Grand potential of free fermions on the martini lattice with two types of bond at T = 1/2

The infinite martini lattice has sites A, B, C and D in each cell (r₁,r₂). With a bare letter meaning cell 0, the bonds of type 1 are the translates of A–B, A–C and B–C; those of type 2 are the translates of A–D(0,−1), B–D(−1,0) and C–D. Spinless fermions hop with the one-particle matrix h, whose elements are −3 on type 1 and −1 on type 2, with site energies 1 on A, B, C and −1 on D measured from the chemical potential. With Boltzmann's constant 1, bound W = 1/4 − T ln 2 − Ω, where Ω is the grand potential per site.

Bounds are rounded outwards (lower ones down, upper ones up), and the gaps between them come from the printed numbers.

Over h's eigenvalues ε, Ω = ⟨ε⟩/2 − T⟨ln 2cosh(ε/2T)⟩. So W is the mean of g(x) = (1/2) ln cosh(√x) over the spectrum of x = h². As a sum of T ln(1 + x/ν²) over Matsubara frequencies ν, g has derivatives of alternating sign. The absolute entries of h map the site weights (2, 2, 2, 1) to (15, 15, 15, 7), at most 15/2 times as much, so x ≤ 225/4.

Summing the squares in a row of hᵏ gives the diagonal of h²ᵏ.
At A, B and C, h²: 2×3² + 2×1² = 20; h⁴: 20² + 4×3² + 2×1² = 438; h⁶: 2×69² + 22² + 2×6² + 8×3² + 2² + 2×1² = 10156; h⁸: 438² + 2×138² + 2×81² + 2×41² + 18² + 8×9² + 12×3² = 247496.
At D, h²: 4×1² = 4; h⁴: 4² + 6×3² = 70; h⁶: 3×22² + 6×6² + 4² + 6×3² = 1738; h⁸: 6×81² + 70² + 3×18² + 6×9² + 12×3² = 45832.

For k = 0, 1, …, the moments mₖ = ⟨xᵏ⟩ begin 1, 16, 346, 16103/2, 197080, 5027926, 265157111/2, 3586578424. The means of (225/4 − x)xᵏ begin 161/4, 554, 11411, 2046535/8, 6057824, 150242282.

A Gauss, Radau or Lobatto rule replaces the spectrum by a few weighted nodes with the same moments up to order K, fixing none, one or both ends of x's range as nodes. The others are the roots of a polynomial that is orthogonal under the weight which vanishes at those ends. The rule integrates a Hermite interpolant of g, whose remainder has one sign, so rules with a node at 0 give lower bounds and the others upper bounds.
K = 1: Lobatto gives (161/225) g(0) + (64/225) g(225/4), so W ≥ 0.968.
   Gauss gives g(16), so W ≤ 1.654.
K = 2: Radau gives (45/173) g(0) + (128/173) g(173/8), so W ≥ 1.463.
   Radau gives 0.94737 g(2216/161) + 0.05263 g(225/4) ≈ 1.4293 + 0.1791, so W ≤ 1.609.
K = 3: Lobatto gives 0.2374 g(0) + 0.75441 g(20.597) + 0.008198 g(225/4) ≈ 0 + 1.4505 + 0.0279, so W ≥ 1.478.
   Gauss, from the roots of 20x² − 559x + 2024, gives 0.39562 g(4.2745) + 0.60438 g(23.676) ≈ 0.275 + 1.261, so W ≤ 1.536.
K = 4: Radau, from the roots of 4048x² − 163316x + 1494679, gives 0.1888 g(0) + 0.4352 g(14.03) + 0.3760 g(26.31) ≈ 0 + 0.664 + 0.834, so W ≥ 1.498.
   Radau, from the roots of 541784x² − 14133103x + 40930232, gives 0.3520 g(3.318) + 0.6456 g(22.77) + 0.002351 g(225/4) ≈ 0.203 + 1.317 + 0.008, so W ≤ 1.528.
K = 5: Lobatto, from the roots of x² − 37.954x + 319.99, gives 0.18135 g(0) + 0.37392 g(12.64) + 0.44421 g(25.31) + 0.00051802 g(225/4) ≈ 0 + 0.535 + 0.963 + 0.002, so W ≥ 1.500.
   Gauss, from the roots of 20906x³ − 990672x² + 11834172x − 14898899, gives 0.2544 g(1.424) + 0.51557 g(17.735) + 0.23006 g(28.228) ≈ 0.0748 + 0.9070 + 0.5314, so W ≤ 1.514.

Gaps are relative to the last row's midpoint, W ≈ 1.51, and some odd K are skipped.
K | W ≥ | W ≤ | gap/W
6 | 1.5090 | 1.5128 | 0.25%
7 | 1.5100 | 1.5122 | 0.15%
8 | 1.51148 | 1.51214 | 0.044%
10 | 1.51162 | 1.51183 | 0.014%
12 | 1.511666 | 1.511698 | 0.0021%
14 | 1.5116886 | 1.5116933 | 0.00031%
16 | 1.5116894 | 1.5116909 | 9.9×10⁻⁵%
These rules and 20 exact moments took 0.2 s. The high-temperature series begins 4 − 173/12 + 16103/180 − 83759/126 ≈ −585.7, with growing terms. Over a range of T, K = 8 gives:
T | W ≥ | W ≤
2 | 0.835105 | 0.835106
1 | 1.231324 | 1.231340
1/2 | 1.51148 | 1.51214
1/4 | 1.6700 | 1.6738
1/8 | 1.7525 | 1.7597

The derivatives of ½√x tanh(√x/2T) and of √x alternate too. At K = 16, the first gives the energy −1.567507 ≤ ⟨H − μN⟩ ≤ −1.567493 per site, hence for the entropy s = (⟨H − μN⟩ − Ω)/T, 0.081511 ≤ s ≤ 0.081543. The second gives −1.5936 ≤ Ω ≤ −1.5919 at T = 0.